Band bottom of a square array of antidots with plane group p4mm

A particle in the infinite continuum has H = −∇²/(4π²) + V. The cell is spanned by perpendicular vectors of length 1. With centres in fractional coordinates, V = 0.2 in a square of side 0.68 (parallel to the axes) centred at (1/2, 1/2); and V = 0 elsewhere. Bound its least energy E₀.

Bounds are rounded outwards (lower ones down, upper ones up), and each term in a sum's upper bound is rounded up. Percentage widths come from the printed numbers.

The squares fill f = 0.68² ≈ 0.4624 of the cell. So ⟨V⟩ ≈ 0.092480, its variance is σ² ≈ 0.009943, and 0 ≤ E₀ ≤ 0.09248. Wave vectors are listed in the reciprocal basis, so exp(2πi G·r) is periodic for integers G = (h, j), and |G|² = h² + j². The ground state is periodic, and every wave but the constant has kinetic energy t = |G|² ≥ 1. Temple's bound is ⟨V⟩ − σ²/(1 − ⟨V⟩) ≥ 0.0815. Capping all those t at 1 lowers H to 1 + V minus the projector on the constant. So E is a lower bound if 1 + V − E is positive, with harmonic mean at least 1. At E = 0.08277 that mean is 1/(0.4624/1.11723 + 0.5376/0.91723) ≈ 1.000007.

The Fourier coefficients are V(G) = V f F S, where F is the product of sin x/x at x = π × side × each Cartesian component of G, and S is the mean of exp(−2πi G·r) over the centres. Let w sum |V(G)|² over a set of equivalent G, so that by Parseval the w total σ². Off the constant, H ≥ t, so by the Schur complement any E below 1 with Σ w/(t − E) ≤ ⟨V⟩ − E is a lower bound. Try E = 0.08558, with F and w calculated from unrounded values:

G | count | t | F | S | w | w/(t − 0.08558) ≤
(1, 0) | 4 | 1 | 0.395 | −1 | 0.0053439 | 0.005845
(1, 1) | 4 | 2 | 0.156 | 1 | 0.00083477 | 0.000437
(2, 0) | 4 | 4 | −0.212 | 1 | 0.0015343 | 0.000392
(2, 1) | 8 | 5 | −0.084 | −1 | 0.0004793 | 0.000098
(2, 2) | 4 | 8 | 0.045 | 1 | 6.881×10⁻⁵ | 0.000009
(3, 0) | 4 | 9 | 0.020 | −1 | 1.308×10⁻⁵ | 0.000002
(3, 1) | 8 | 10 | 0.008 | 1 | 4.09×10⁻⁶ | 0.000001
(3, 2) | 8 | 13 | −0.004 | −1 | 1.17×10⁻⁶ | 0.000001

The remaining 0.00166, or 17% of σ², has t ≥ 16 and adds at most 0.000105. The total, 0.006890, is under ⟨V⟩ − E ≥ 0.006899, so E₀ ≥ 0.08558, which beats 0.08277.

Now keep all waves below t = Λ, and write [g] for a function's matrix in them. Schur's bound subtracts ([V²] − [V]²)/(Λ − E) from [V]. Capping the kinetic energy at Λ replaces [V] by [1/(Λ + V − E)]⁻¹ − Λ + E, since a positive g is at least [1/g]⁻¹. Either way, E is a lower bound if t plus that matrix has no eigenvalue below E.

waves | Λ | Ritz (upper) | Schur | capped | width/(⟨V⟩ − E₀) | time
1 | 1 | 0.0925 | 0.0816 | 0.0827 | 159% | 4 ms
9 | 4 | 0.08691 | 0.08588 | 0.08592 | 16% | 4 ms
21 | 8 | 0.08639 | 0.08616 | 0.08616 | 3.7% | 5 ms
69 | 25 | 0.086352 | 0.086299 | 0.086299 | 0.86% | 11 ms
193 | 64 | 0.086334 | 0.086321 | 0.086321 | 0.21% | 59 ms
593 | 193 | 0.0863295 | 0.0863272 | 0.0863272 | 0.037% | 0.6 s

So 0.0863272 ≤ E₀ ≤ 0.0863295. From 69 waves on, the width falls about as Λ^−1.5. The Ritz state has kinetic energy 0.0060, and 40% of its weight in the squares, which fill 46%.

Second-order perturbation theory has Σw/t ≈ 0.0053439 + 0.0004174 + 0.0003836 + 0.0000959 + 0.0000086 + 0.0000015 + 0.0000004 + 0.0000001, plus at most 0.000104. Its energy, in [0.08612, 0.08623], is provably too low.

At other strengths:

V scaled by | ⟨V⟩ | capped, one wave | E₀ from 193 waves
−1 | −0.09248 | −0.10248 | [−0.098876, −0.098863]
0.25 | 0.02312 | 0.02250 | [0.022727, 0.022729]
1 | 0.09248 | 0.08277 | [0.086321, 0.086334]
4 | 0.36992 | 0.23661 | [0.28157, 0.28177]